The size of the ground state of a Song–Lin-type potential for bottom–charm mesons, from energies alone

In the continuum in three dimensions, H = −0.4∇² + V(r), in GeV and GeV⁻¹, for a reduced mass of 1.25, with V(r) = −0.9/√r + 0.5√r. Without its wavefunction, bound the ground state's kinetic energy ⟨T⟩, ⟨r²⟩, ⟨1/r⟩, the density at the origin, and the polarizability α, defined by the second-order shift −½αF² under a potential Fz. Each gap is relative to the middle of its interval.

Bounds are rounded outwards (lower ones down, upper ones up), and the least transition energy Δ is rounded down. Gaps and other percentages come from the printed numbers.

Validated node counts give 0.12023 < E < 0.1202301 for the ground state, and put the lowest p level above 0.5367684. So every dipole transition costs at least Δ = 0.416538. The Thomas–Reiche–Kuhn sum Σ(Eₙ − E)|⟨n|z|0⟩|² = 0.4 then gives ⟨r²⟩ ≤ 1.2/Δ ≤ 2.8809 and ⟨T⟩ ≥ 3Δ/4 ≥ 0.31240 (Bertlmann–Martin).

For any f, the ground-state energy E(δ) of H + δf is concave in δ, with slope ⟨f⟩ at 0. So ⟨f⟩ lies between (E(δ) − E)/δ and (E − E(−δ))/δ, which need only lower bounds on E(±δ) and the upper bound on E. A numerical wavefunction was used to choose the size of δ, but any δ gives valid bounds.

For f = T, which changes the mass:
δ | E(δ) above | lower | E(−δ) above | upper | gap
0.1 | 0.15383 | 0.335 | 0.08291 | 0.374 | 11%
0.02 | 0.1272232 | 0.3496 | 0.1130893 | 0.3571 | 2.1%
0.004 | 0.1216402 | 0.3525 | 0.1188139 | 0.3541 | 0.45%

For f = r², H − δf is unbounded below, which gives no upper bound:
δ | E(δ) above | lower
0.02 | 0.17082 | 2.52
0.004 | 0.1309912 | 2.690
0.0008 | 0.1224139 | 2.729

For f = 1/r:
δ | E(δ) above | lower | E(−δ) above | upper | gap
0.05 | 0.165431 | 0.904 | 0.073339 | 0.938 | 3.7%
0.01 | 0.1294036 | 0.9173 | 0.1109888 | 0.9242 | 0.75%
0.002 | 0.1220701 | 0.9200 | 0.1183872 | 0.9215 | 0.16%

For f = V′ = 0.05(9/r + 5)/√r:
δ | E(δ) above | lower | E(−δ) above | upper | gap
0.02 | 0.134176 | 0.697 | 0.106044 | 0.710 | 1.8%
0.004 | 0.1230382 | 0.7020 | 0.1174122 | 0.7045 | 0.36%
0.0008 | 0.1207924 | 0.70287 | 0.1196672 | 0.70363 | 0.11%

From ⟨T⟩ ≤ 0.3541, Heisenberg's inequality gives ⟨r²⟩ ≥ 0.9/⟨T⟩ ≥ 2.5416, and its Coulomb version gives ⟨1/r⟩ ≤ √(⟨T⟩/0.4) ≤ 0.94088. The first is exact for a Gaussian and the second for an exponential. At the uncertified true values, ⟨T⟩ ≈ 0.35330, ⟨r²⟩ ≈ 2.7404 and ⟨1/r⟩ ≈ 0.92073, these two inequalities miss by 7.0% and 2.1%, while the sum rule misses ⟨r²⟩ by 5.1% and ⟨T⟩ by 12%.

Altogether 2.729 ≤ ⟨r²⟩ ≤ 2.8809. Since α = 2Σ|⟨n|z|0⟩|²/(Eₙ − E), Cauchy–Schwarz with the sum rule gives α ≥ ⟨r²⟩²/1.8 ≥ 4.13 (Kirkwood), and replacing each denominator by Δ gives α ≤ 2⟨r²⟩/(3Δ) ≤ 4.62. By Schwinger's identity, |ψ(0)|² = ⟨V′⟩/(1.6π) is between 0.13983 and 0.13999.

The same steps for other parameters, each with its own small δ:
- V = −0.6/√r + 0.5√r has Δ = 0.3443 and 0.2582 ≤ ⟨T⟩ ≤ 0.286, so 3.146 ≤ ⟨r²⟩ ≤ 3.486, which miss the uncertified 3.3487 by 6.1% and 4.1%. Concavity gives ⟨r²⟩ ≥ 3.339, so 6.19 ≤ α ≤ 6.75.